Building the Kantorovich potential of four electrons on 11 sites of a body-centred cubic lattice

A finite lattice model has four electrons, at most one per site. With coordinates in units of 1/√3, the sites are A (1,3,0), B (0,2,1), C (0,4,1), D (3,1,2), E (1,3,2), F (3,3,2), G (1,5,2), H (4,0,3), J (2,2,3), K (0,4,3), L (2,4,3). The Coulomb pair energy 36/r is rounded to w = 36, 31, 22, 19, 18, 14, 14, 13, 12, 11, 11, 10 at squared distances r² = 1, 4/3, 8/3, 11/3, 4, 19/3, 20/3, 8, 9, 32/3, 35/3, 12. The mean occupations are ρ = A 0.3, B 0.35, C 0.3, D 0.25, E 0.75, F 0.5, G 0.25, H 0.05, J 0.5, K 0.3, L 0.45. A plan is a mixture of configurations (lists of occupied sites) with these means, and V is the least mean repulsion of any plan. No quantum state with these occupations has less.

The pair energies are
   B  C  D  E  F  G  H  J  K  L
A 36 36 18 31 22 22 12 19 19 19
B    31 19 36 19 19 13 22 22 18
C       14 36 19 36 10 18 31 22
D          22 31 14 36 36 14 19
E             31 31 14 36 36 36
F                22 19 36 19 36
G                   11 19 36 36
H                      22 11 14
J                         22 31
K                            31

Given any potential u on the sites, call a configuration's repulsion minus its sum of u its net energy. If c is the lowest of the 330 net energies, averaging gives V ≥ c + Σ u_i ρ_i. Start from the potential of ρ less the one unit of charge nearest the site (its own first), rounded: u = A 67, B 69, C 74, D 58, E 98, F 78, G 72, H 40, J 81, K 72, L 83. The lowest is BCJL, with c = 142 − 69 − 74 − 81 − 83 = −165, so V ≥ −165 + 312.9 = 147.9.

If every lowest configuration has at most k electrons in a set S, but ρ(S) > k, raising u on S by δ gains δ(ρ(S) − k), until a fuller configuration ties. Each step scans many sets for an S with a large gain. It lists the configurations that are lowest, then one that ties with them soonest and its present net energy.
1. S = ABEFK has ρ = 2.2 but gets 1 from BCJL. AFJK has 3 there, at 137 − 67 − 78 − 81 − 72 = −161, so δ = 4/2 = 2. Now u = (69, 71, 74, 58, 100, 80, 72, 40, 81, 74, 83), c = −167, V ≥ 150.3.
2. S = EFJL has ρ = 2.2 but gets 2 from AFJK, BCJL, BFGJ. AEJL has 3 there, at 172 − 69 − 100 − 81 − 83 = −161, so δ = 6. Now u = (69, 71, 74, 58, 106, 86, 72, 40, 87, 74, 89), c = −179, V ≥ 151.5.
3. S = BDEHK has ρ = 1.7 but gets 1 from AEJL, AFJK, BCJL, BFGJ. AEHL has 2 there, at 126 − 69 − 106 − 40 − 89 = −178, so δ = 1. Now u = (69, 72, 74, 59, 107, 86, 72, 41, 87, 75, 89), c = −180, V ≥ 152.2.
4. S = EGK has ρ = 1.3 but gets at most 1 from AEHL, AEJL, AFJK, BCJL, BFGJ, BFJK, CDEL. AEFK has 2 there, at 158 − 69 − 107 − 86 − 75 = −179, so δ = 1. Now u = (69, 72, 74, 59, 108, 86, 73, 41, 87, 76, 89), c = −181, V ≥ 152.5.
5. S = CEGJK has ρ = 2.1 but gets at most 2 from AEFK, AEHL, AEJL, AFJK, BEFG, BFGJ, BFJK, CDEL, EFHK. AEGJ has 3 there, at 158 − 69 − 108 − 73 − 87 = −179, so δ = 2. Now u = (69, 72, 76, 59, 110, 86, 75, 41, 89, 78, 89), c = −185, V ≥ 152.7.

The lowest configurations can now be mixed into ρ, and such a plan attains the bound:
probability | configuration | repulsion | sum of u
0.25 | CDEL | 14 + 36 + 22 + 22 + 19 + 36 = 149 | 334
0.15 | AEJL | 31 + 19 + 19 + 36 + 36 + 31 = 172 | 357
0.15 | BFJK | 19 + 22 + 22 + 36 + 19 + 22 = 140 | 325
0.1 | AEFK | 31 + 22 + 19 + 31 + 36 + 19 = 158 | 343
0.1 | BEFG | 36 + 19 + 19 + 31 + 31 + 22 = 158 | 343
0.1 | BFGJ | 19 + 19 + 22 + 22 + 36 + 19 = 137 | 322
0.05 | AEGJ | 31 + 22 + 19 + 31 + 36 + 19 = 158 | 343
0.05 | CEJL | 36 + 18 + 22 + 36 + 36 + 31 = 179 | 364
0.05 | EFHK | 31 + 14 + 36 + 19 + 19 + 11 = 130 | 315
Hence V = 0.25·149 + 0.15·172 + 0.15·140 + 0.1·158 + 0.1·158 + 0.1·137 + 0.05·158 + 0.05·179 + 0.05·130 = 152.7, which is 43.44 below the mean field, Σ_{i<j} w_ij ρ_i ρ_j = 196.14. Relative to that 43.44, the gap was 11% initially, 5.5% after step 1, 1.2% after step 3 and 0.46% after step 4.

An error in the potential leaves the bound valid, at this price:
change | a lowest configuration | change in c | change in Σ u_i ρ_i | loss
u_E + 5 | AEFK | −5 | 3.75 | 1.25
u_E − 5 | AFJK | 0 | −3.75 | 3.75
u_J + 5 | AEGJ | −5 | 2.5 | 2.5
u_J − 5 | AEFK | 0 | −2.5 | 2.5
u_B + 5 | BEFG | −5 | 1.75 | 3.25
u_B − 5 | AEFK | 0 | −1.75 | 1.75
u_C + 5 | CDEL | −5 | 1.5 | 3.5
u_C − 5 | AEFK | 0 | −1.5 | 1.5